The equation of state of the Kondo–Hubbard model on the chain

Spin-½ electrons move on an infinite one-dimensional lattice. Each site i also has a localized spin ½, labelled i′. The bonds are j–(j+1). Each site has two bonds.

  H = −Σ_bonds t T_ij + Σ_sites [U d_i + J_K S_i·S_i′],

with T_ij = Σ_σ (c†_iσ c_jσ + h.c.), n_i = n_i↑ + n_i↓, d_i = n_i↑ n_i↓ and S_i the spin at i. Here t = 1, U = 6 and J_K = 3. Let e(n) be the ground-state energy per site at n electrons per site. What do bounds on it prove about the chemical potential, the charge gap at n = 1 and phase separation?

Bounds are rounded outwards (lower ones down, upper ones up), and the lines' intercepts down. Percentages come from the printed numbers.

Lower bounds come from Anderson's argument. In a symmetry-averaged state equivalent terms have equal means, so one cell of H − μ Σ n_i has the same mean as any cluster operator h with the same total coefficient for each type of term. That mean is at least the lowest level of h over all particle numbers. The coefficients are optimized on the sites 0 1 2, and then on 0 1 2 3 4, there with T_ij and S_i·S_j allowed on further pairs, in 3 s a point. Upper bounds are from matrix-product states of bond dimension up to 56. The gap between the two is given relative to the energy that the upper bound gains over uncorrelated sites, filled at random so as to minimize just the on-site terms.

At n = 1, with sites numbered from 1 as listed, the coefficients on three sites, at μ = 3, round to
  h = −(T_12 + T_23)/2 + 0.094(S_1·S_1′ + S_3·S_3′)/2 + 2.906 S_2·S_2′ − 0.138(d_1 + d_3)/2 + 6.138 d_2 + 0.069(n_1 + n_3)/2 − 3.069 n_2.
With 0, 1, 2, … electrons the lowest levels are about 0.00, −5.342, −5.350, −5.351, −5.350, −5.342, 0.00. The proved minimum gives e ≥ −5.3508 + 3 = −2.3508.

The table's other lower bounds, including all those on 5 sites, come from separate certificates that are not shown. Unless stated otherwise, what follows uses the better lower bound in each row. Each certificate holds at every density, as a line of slope μ below e(n).
n | lower bound, 3 sites | lower bound, 5 sites | upper bound | uncorrelated sites | gap | the better bound's line
1/3 | −1.2433 | −1.1626 | −1.1417 | −0.7500 | 5.3% | −0.146 − 3.05n
1/2 | −1.6630 | −1.6059 | −1.5810 | −1.1250 | 5.5% | −0.4599 − 2.292n
2/3 | −2.0117 | −1.9324 | −1.9094 | −1.5000 | 5.6% | −0.8651 − 1.601n
1 | −2.3508 | −2.3495 | −2.3491 | −2.2500 | 0.40% | −5.3495 + 3n
4/3 | −0.0117 | 0.0676 | 0.0906 | 0.5000 | 5.6% | −10.0671 + 7.601n
3/2 | 1.3370 | 1.3941 | 1.4190 | 1.8750 | 5.5% | −11.0439 + 8.292n
5/3 | 2.7567 | 2.8374 | 2.8583 | 3.2500 | 5.3% | −12.246 + 9.05n
Exactly, e(0) = 0 and e(2) = 6.

Since e is convex, its slopes on either side of n lie between those of any chords to a lower and a higher density. The best chords give:
  n = 1/3: μ ≥ (−1.1626 − 0)/(1/3) ≥ −3.49 and μ ≤ (−1.5810 + 1.1626)/(1/6) ≤ −2.51
  n = 1/2: μ ≥ (−1.6059 + 1.1417)/(1/6) ≥ −2.79 and μ ≤ (−1.9094 + 1.6059)/(1/6) ≤ −1.82
  n = 2/3: μ ≥ (−1.9324 + 1.5810)/(1/6) ≥ −2.11 and μ ≤ (−2.3491 + 1.9324)/(1/3) ≤ −1.25
  n = 1: μ ≥ (−2.3495 + 1.9094)/(1/3) ≥ −1.33 and μ ≤ (0.0906 + 2.3495)/(1/3) ≤ 7.33
  n = 4/3: μ ≥ (0.0676 + 2.3491)/(1/3) ≥ 7.25 and μ ≤ (1.4190 − 0.0676)/(1/6) ≤ 8.11
  n = 3/2: μ ≥ (1.3941 − 0.0906)/(1/6) ≥ 7.82 and μ ≤ (2.8583 − 1.3941)/(1/6) ≤ 8.79
  n = 5/3: μ ≥ (2.8374 − 1.4190)/(1/6) ≥ 8.51 and μ ≤ (6 − 2.8374)/(1/3) ≤ 9.49
The charge gap at n = 1, the jump of the slope, is at most 7.33 + 1.33 = 8.66. Chords cannot show that it is positive.

If two densities coexist, e is linear between them. That rules out these pairs, and any that enclose them:
  0 and 1/2: mixed with weights 1/3 and 2/3, they have energy at least −1.0706, but e(1/3) ≤ −1.1417;
  1/3 and 2/3: mixed with weights 1/2 and 1/2, they have energy at least −1.5475, but e(1/2) ≤ −1.5810;
  1/2 and 1: mixed with weights 2/3 and 1/3, they have energy at least −1.8538, but e(2/3) ≤ −1.9094;
  2/3 and 4/3: mixed with weights 1/2 and 1/2, they have energy at least −0.9324, but e(1) ≤ −2.3491;
  1 and 3/2: mixed with weights 1/3 and 2/3, they have energy at least 0.1462, but e(4/3) ≤ 0.0906;
  4/3 and 5/3: mixed with weights 1/2 and 1/2, they have energy at least 1.4525, but e(3/2) ≤ 1.4190;
  3/2 and 2: mixed with weights 2/3 and 1/3, they have energy at least 2.9294, but e(5/3) ≤ 2.8583.

At a given μ the density minimizes e − μn. A line a + sn and a trial value Φ of e − μn then require a + (s − μ)n ≤ Φ.
  At μ = −0.5 the state with n = 1 reaches −1.8491, so n ≥ (−1.8491 + 0.8651)/(−1.601 + 0.5) ≥ 0.89 and n ≤ (−1.8491 + 5.3495)/(3 + 0.5) ≤ 1.01.
  At μ = 2 the state with n = 1 reaches −4.3491, so n ≥ (−4.3491 + 0.8651)/(−1.601 − 2) ≥ 0.96 and n ≤ (−4.3491 + 5.3495)/(3 − 2) ≤ 1.01.
  At μ = 4 the state with n = 1 reaches −6.3491, so n ≥ (−6.3491 + 5.3495)/(3 − 4) ≥ 0.99 and n ≤ (−6.3491 + 10.0671)/(7.601 − 4) ≤ 1.04.
  At μ = 6.5 the state with n = 1 reaches −8.8491, so n ≥ (−8.8491 + 5.3495)/(3 − 6.5) ≥ 0.99 and n ≤ (−8.8491 + 10.0671)/(7.601 − 6.5) ≤ 1.11.